Order of two Bloch levels at Γ in an orthorhombic lattice with space group Pma2

A particle in the infinite continuum has H = −∇² + V, with

V = −0.1 C₁ + 0.1 C₂ − 0.1 C₃ + 0.05 C₄
C₁ = cos y
C₂ = cos z
C₃ = sin x sin y
C₄ = cos y sin z

The coordinates are the phases bᵢ·r of the cell's reciprocal basis, so ∇² = ∂x² + 0.75∂y² + 1.25∂z², with energies in units of ħ²b₁²/2m. Reciprocal vectors G = (h, j, l) have integer entries, and |G|² = h² + 0.75j² + 1.25l².

At Bloch vector k = (0, 0, 0), sector A is even under (x, y, z) → (−x + π, y, z) and (−x, −y, z). Sector B is even under (−x + π, y, z), and odd under (x + π, −y, z). Bound their lowest levels, E_A and E_B, and Δ = E_B − E_A.

Bounds and percentage ranges are rounded outwards (lower limits down, upper ones up). Percentages and bounds on Δ come from the printed numbers.

Term by term V ≥ −(0.1×1 + 0.1×1 + 0.1×1 + 0.05×1) = −0.35, and subdividing the cell proves V ≥ v = −0.248.

Sector A has symmetrized waves of kinetic energy 0, 0.75, 1.25, …, of which ten are needed.

function | kinetic energy t | mean square
f₁ = 1 | 0 | 1
f₂ = cos y | 0.75 | 1/2
f₃ = cos z | 1.25 | 1/2
f₄ = sin z | 1.25 | 1/2
f₅ = sin x sin y | 1.75 | 1/4
f₆ = cos y cos z | 2 | 1/4
f₇ = cos y sin z | 2 | 1/4
f₈ = cos 2y | 3 | 1/2
f₉ = sin x sin 2y | 4 | 1/4
f₁₀ = cos 2y sin z | 4.25 | 1/4

C₁f₁ = f₂
C₂f₁ = f₃
C₃f₁ = f₅
C₄f₁ = f₇
Vf₁ = −0.1 f₂ + 0.1 f₃ − 0.1 f₅ + 0.05 f₇
C₁f₂ = (1/2) f₁ + (1/2) f₈
C₂f₂ = f₆
C₃f₂ = (1/2) f₉
C₄f₂ = (1/2) f₄ + (1/2) f₁₀
Vf₂ = −0.05 f₁ + 0.025 f₄ + 0.1 f₆ − 0.05 f₈ − 0.05 f₉ + 0.025 f₁₀

So f₁ has energy θ = 0, and squared couplings (after normalization) w₂ = 0.1²/2 = 0.005, w₃ = 0.1²/2 = 0.005, w₅ = 0.1²/4 = 0.0025 and w₇ = 0.05²/4 = 0.000625. Orthogonal to f₁ and f₂, H ≥ t + v ≥ 1.25 − 0.248 = 1.002. So E = −0.0136 is a lower bound if the Schur complement of H − E on f₁ and f₂ is nonnegative. Each other function lowers that by at most the product of its couplings over t + v − E, which leaves [[a, b], [b, c]], with
a = 0.0136 − 0.005/1.0156 − 0.0025/1.5156 − 0.000625/1.7656 ≥ 0.00667
c = 0.3818 − 0.0003125/1.0156 − 0.0025/1.7656 − 0.00125/2.7656 − 0.000625/3.7656 − (1/6400)/4.0156 ≥ 0.37941
b = −0.05
As a > 0 and ac ≥ b², E_A ≥ −0.0136. From above, f₁ + u f₂ has energy (−0.1 u + 0.375 u²)/(1 + 0.5 u²), and u = 0.13 gives E_A ≤ −0.0066.

Sector B starts at t = 0.75, 1, 1.75, …, of which ten are needed.

function | t | mean square
g₁ = sin y | 0.75 | 1/2
g₂ = sin x | 1 | 1/2
g₃ = sin x cos y | 1.75 | 1/4
g₄ = sin y cos z | 2 | 1/4
g₅ = sin x cos z | 2.25 | 1/4
g₆ = sin x cos y sin z | 3 | 1/8
g₇ = sin 2y | 3 | 1/2
g₈ = sin x cos 2y | 4 | 1/4
g₉ = sin 2y sin z | 4.25 | 1/4
g₁₀ = cos 2x sin y | 4.75 | 1/4

C₁g₁ = (1/2) g₇
C₂g₁ = g₄
C₃g₁ = (1/2) g₂ − (1/2) g₈
C₄g₁ = (1/2) g₉
Vg₁ = −0.05 g₂ + 0.1 g₄ − 0.05 g₇ + 0.05 g₈ + 0.025 g₉
C₁g₂ = g₃
C₂g₂ = g₅
C₃g₂ = (1/2) g₁ − (1/2) g₁₀
C₄g₂ = g₆
Vg₂ = −0.05 g₁ − 0.1 g₃ + 0.1 g₅ + 0.05 g₆ + 0.05 g₁₀

Here θ = 0.75, and w₂ = 0.05² = 0.0025, w₄ = 0.1²/2 = 0.005, w₇ = 0.05² = 0.0025, w₈ = 0.05²/2 = 0.00125 and w₉ = 0.025²/2 = 0.0003125. Keeping g₁ and g₂, with E = 0.7335 below 1.75 − 0.248:
a = 0.0165 − 0.005/1.0185 − 0.0025/2.0185 − 0.00125/3.0185 − 0.0003125/3.2685 ≥ 0.00984
c = 0.2665 − 0.005/0.7685 − 0.005/1.2685 − 0.000625/2.0185 − 0.00125/3.7685 ≥ 0.25541
b = −0.05
As a > 0 and ac ≥ b², E_B ≥ 0.7335. From above, g₁ + u g₂ has energy (0.75 − 0.1 u + u²)/(1 + u²), and u = 0.19 gives E_B ≤ 0.7404.

So far 0.7401 ≤ Δ ≤ 0.754, which already puts A lower. Now let P project on a sector's n functions of least kinetic energy, listed above or not. Ritz's upper bound ignores the rest. Schur's lower bound keeps the couplings to them, but lowers V to −0.248 among them. Aronszajn's lowers W = V + 0.248 ≥ 0 to WP(PWP)⁻¹PW, and also bounds the second level, which Temple's inequality needs.

sector | n | Ritz (upper) | Schur | Aronszajn | Temple | (upper − best lower)/splitting | time
A | 1 | 0.000 | −0.017 | −0.016 | −0.025 | 2.1% | 4 ms
A | 4 | −0.0105 | −0.0127 | −0.0126 | −0.0149 | 0.28% | 4 ms
A | 10 | −0.0123252 | −0.0123348 | −0.0123348 | −0.0123765 | 0.0013% | 4 ms
B | 1 | 0.750 | 0.697 | 0.703 | 0.527 | 6.3% | 4 ms
B | 3 | 0.7402 | 0.7336 | 0.7337 | 0.7052 | 0.87% | 4 ms
B | 7 | 0.7363 | 0.7344 | 0.7345 | 0.7209 | 0.24% | 4 ms
B | 16 | 0.7346549 | 0.7346525 | 0.7346526 | 0.7346096 | 0.00031% | 4 ms

Hence 0.7469778 ≤ Δ ≤ 0.7469897, and A is lower. Among all the levels at this k (uncertified), E_A is band 1 and E_B is band 2.

First-order perturbation theory gives Δ = 0.75. Second order gives 0 − 0.005/0.75 − 0.005/1.25 − 0.0025/1.75 − 0.000625/2 ≈ −0.012408 for A, which is provably too low, by 0.0097% to 0.012% of |Δ|. For B it gives 0.75 − 0.0025/0.25 − 0.005/1.25 − 0.0025/2.25 − 0.00125/3.25 − 0.0003125/3.5 ≈ 0.734415, which is provably too low, by about 0.032% of |Δ|.

Against E_A ≈ −0.012334 (from a more precise calculation), at n = 4 the Ritz value, −0.010545, is 0.001789 too high and the Schur bound, −0.012610, is 0.000276 too low. The omitted part of the state has mean kinetic energy 1.8 and mean potential −0.01 (uncertified), where the bound assumes −0.248. Giving every omitted function the least of their kinetic energies, 1.75, makes the Schur bound −0.012697, which multiplies its error by 1.3. Using the floor −0.35 instead makes the Schur bound −0.012754, which multiplies its error by 1.5.